Eight impenetrable particles of unequal masses

Point particles of masses 3, 4, 4, 4, 2, 3, 2 and 6 keep that order in a hard box of length 1. H = −Σ(1/mᵢ)∂ᵢ², and ψ vanishes at every contact, so this is a billiard in an 8-simplex. Bound its ground energy E, in units of π².

Bounds are rounded outwards (lower ones down, upper ones up). Percentages come from the printed bounds.

Equal masses m are free fermions with E = 204/m, and adding mass lowers E, so 34 ≤ E ≤ 102.

Let s₀, …, s₈ be the gaps. Their product φ is positive, and its local energy Hφ/φ, whose minimum is a lower bound (Barta), is 2/(3s₀s₁) + 1/(2s₁s₂) + 1/(2s₂s₃) + 1/(2s₃s₄) + 1/(s₄s₅) + 2/(3s₅s₆) + 1/(s₆s₇) + 1/(3s₇s₈). Apply AM–GM with the weights (8, 5, 6, 5, 8, 5, 7, 6)/50. The resulting monomial is least at s = (8, 13, 11, 11, 13, 13, 12, 13, 6)/100, so π²E ≥ 8×50³/(6⁶·8⁸·11²²·12¹²·13⁵²·14⁷·15⁵·16⁸·20¹⁰·24¹⁴·36⁶)^(1/50), or E ≥ 38.72.

Dropping the kinetic energy of every (k + 1)-th particle turns it into a wall that may stand anywhere. A block between walls costs e/length², and by Hölder the blocks together cost at least (Σ∛e)³. Unequal blocks are triangles and tetrahedra, certified by finite elements. Their e and all cube roots are rounded down.

k | frozen particles | blocks' masses and e | cost
1 | 1, 3, 5, 7 | (4) 1/4; (4) 1/4; (3) 1/3; (6) 1/6 | (0.629 + 0.629 + 0.693 + 0.550)³ ≥ 15.64
1 | 2, 4, 6, 8 | (3) 1/3; (4) 1/4; (2) 1/2; (2) 1/2 | (0.693 + 0.629 + 0.793 + 0.793)³ ≥ 24.59
2 | 1, 4, 7 | (4, 4) 5/4; (2, 3) 2.062; (6) 1/6 | (1.077 + 1.272 + 0.550)³ ≥ 24.36
2 | 2, 5, 8 | (3) 1/3; (4, 4) 5/4; (3, 2) 2.062 | (0.693 + 1.077 + 1.272)³ ≥ 28.14
2 | 3, 6 | (3, 4) 1.450; (4, 2) 1.821; (2, 6) 1.555 | (1.131 + 1.221 + 1.158)³ ≥ 43.24
3 | 1, 5 | (4, 4, 4) 7/2; (3, 2, 6) 4.358 | (1.518 + 1.633)³ ≥ 31.28
3 | 2, 6 | (3) 1/3; (4, 4, 2) 4.581; (2, 6) 1.555 | (0.693 + 1.660 + 1.158)³ ≥ 43.28
3 | 3, 7 | (3, 4) 1.450; (4, 2, 3) 4.873; (6) 1/6 | (1.131 + 1.695 + 0.550)³ ≥ 38.47
3 | 4, 8 | (3, 4, 4) 3.888; (2, 3, 2) 6.265 | (1.572 + 1.843)³ ≥ 39.82

Each particle moves in k of its k + 1 rows, so E ≥ 15.64 + 24.59 ≥ 40.23, E ≥ (24.36 + 28.14 + 43.24)/2 ≥ 47.87 and E ≥ (31.28 + 43.28 + 38.47 + 39.82)/3 ≥ 50.95. From above, try Πsᵃ, with a power a for each gap.

gap | adjacent Σ1/m | a | Σ(1/m)/(2a − 1) | mean s
s₀ | 1/3 | 5/4 | 2/9 | 3.5/36 = 0.097
s₁ | 1/3 + 1/4 = 7/12 | 3/2 | 7/24 | 4/36 = 0.111
s₂ | 1/4 + 1/4 = 1/2 | 3/2 | 1/4 | 4/36 = 0.111
s₃ | 1/4 + 1/4 = 1/2 | 3/2 | 1/4 | 4/36 = 0.111
s₄ | 1/4 + 1/2 = 3/4 | 7/4 | 3/10 | 4.5/36 = 0.125
s₅ | 1/2 + 1/3 = 5/6 | 7/4 | 1/3 | 4.5/36 = 0.125
s₆ | 1/3 + 1/2 = 5/6 | 7/4 | 1/3 | 4.5/36 = 0.125
s₇ | 1/2 + 1/6 = 2/3 | 3/2 | 1/3 | 4/36 = 0.111
s₈ | 1/6 | 1 | 1/6 | 3/36 = 0.083

With Σ(2a + 1) = 36 and the fourth column's sum, Dirichlet's integral gives π²E ≤ 35×34×(893/360)/4. A polynomial factor improves on it:

degree | terms | E ≤ | excess over 50.95 | time
0 | 1 | 74.78 | 47% | 7 ms
1 | 9 | 74.35 | 46% | 8 ms
2 | 45 | 68.93 | 35% | 10 ms
3 | 165 | 67.53 | 33% | 50 ms

So 50.95 ≤ E ≤ 67.53, where the lower bound is that of k = 3. The last trial state has the mean gaps (0.093, 0.112, 0.108, 0.109, 0.125, 0.129, 0.129, 0.118, 0.077).